Weighted clusters for the SU(3) Heisenberg model on the body-centred cubic lattice

SU(3) spins, each with three colours, sit on the infinite body-centred cubic lattice. Its 3D cell has one site (A), and A(1,0,0) is A shifted by (1,0,0) cells. Each cell's four bonds are equivalent, with J = 1: A–A(1,0,0), A–A(0,1,0), A–A(0,0,1), A–A(1,1,1).
H = Σ J Pᵢⱼ counts each bond once. Pᵢⱼ swaps two sites' colours. Bound the ground-state energy per site, e.

Bounds are rounded outwards (lower ones down, upper ones up), and a tiny safety margin can shift even round values. Gaps and percentages come from the printed numbers.

Let p be the mean of ⟨P⟩ over the bonds. Then e = 4p. The contents of Young diagrams with at most three rows show 8p ≥ −2 on an eight-arm star. Multiplying by 0.5 gives e ≥ −1.0000.

Any state bounds e from above. These repeat a unit along the given cell vectors, perhaps with commuting or disjoint gates on top, so that interval arithmetic can evaluate them on the infinite lattice.
optimized unit | repeated by | e ≤
two unentangled spins | (1,1,0) (1,0,1) (0,1,1) | 10⁻⁶
one 9-site cluster | (2,−1,0) (1,2,1) (1,0,2) | −0.2655
one 9-site cluster joined by three 3-site gates | (2,−1,0) (1,2,1) (1,0,2) | −0.3642

For Anderson's cluster bound, spread one cell's total coupling, 4 for p, over the matching terms in a cluster, to make an operator W. Averaged over its symmetry copies, ⟨W⟩ = e in the ground state, so e ≥ λ for its lowest eigenvalue λ. The weights can be tuned, and other terms added with weights that cancel over equivalent places, since neither changes that average. These are five of 31 clusters tried with tuned weights, each the best trade-off of bound and simplicity in its size range, except III, picked as a weaker contrast:
I, a square: A, A(1,0,0), A(1,1,0), A(0,1,0)
II, A with six of its eight neighbours: A, A(0,−1,0), A(0,0,−1), A(1,1,1), A(0,1,0), A(0,0,1), A(−1,−1,−1)
III, a bond with six of its 14 neighbours: A, A(1,0,0), A(0,1,0), A(0,0,1), A(1,−1,0), A(1,0,−1), A(−1,−1,−1), A(2,1,1)
IV, A with its eight neighbours: A, A(1,0,0), A(−1,0,0), A(0,1,0), A(0,−1,0), A(0,0,1), A(0,0,−1), A(1,1,1), A(−1,−1,−1)
V, A with seven of its eight neighbours and three further sites: A, A(−1,0,0), A(0,−1,0), A(0,0,−1), A(1,1,1), A(0,1,0), A(0,0,1), A(−1,−1,−1), A(−1,−1,0), A(−1,0,−1), A(0,1,1)

The table has certified lower bounds on e, with the number of free weights in brackets. The gap is from a row's best bound to the best trial state's energy, relative to 1.6975, that state's depth below the infinite-temperature energy 4/3.
cluster | sites | bonds | equal weights | tuned weights | added pair terms | added three-site terms | gap | seconds
I | 4 | 4 | −2.0001 | none free | none free | none free | 96% | <0.1
II | 7 | 6 | −1.3334 | none free | none free | none free | 57% | <0.1
III | 8 | 7 | −2.1898 | −1.9480 (1) | −1.9054 (2) | −1.8840 (4) | 90% | 0.5
IV | 9 | 8 | −1.0001 | none free | none free | none free | 37% | 0.1
V | 11 | 19 | −1.3888 | −1.1420 (5) | −1.1322 (11) | not run | 45% | 12
The 7 sites of II beat the 8 of III by 0.5506.

Number the sites of IV from 1 to 9. Equal weights put 0.5 for p on 1–2, 1–3, 1–4, 1–5, 1–6, 1–7, 1–8, 1–9. For the Young diagrams [4,4,1], [5,3,1], [6,2,1], [7,1,1], [4,3,2], W's lowest levels are −1.0000, −1.0000, −1.0000, −1.0000, −0.5000, and no other sector goes below the least of them. Interval Cholesky factorization proves W ≥ −1.0001, so e ≥ −1.0001.

No cluster here improves on the −1.0000 worked out above. So −1.0000 ≤ e ≤ −0.3642, which is 0.3642 to 1.0000 below the unentangled state's 0. Diagonalizing 10 sites with periods (2,2,0) (1,0,2) (1,−1,−1) gives an uncertified −0.2000, which the upper bound rules out for the infinite lattice.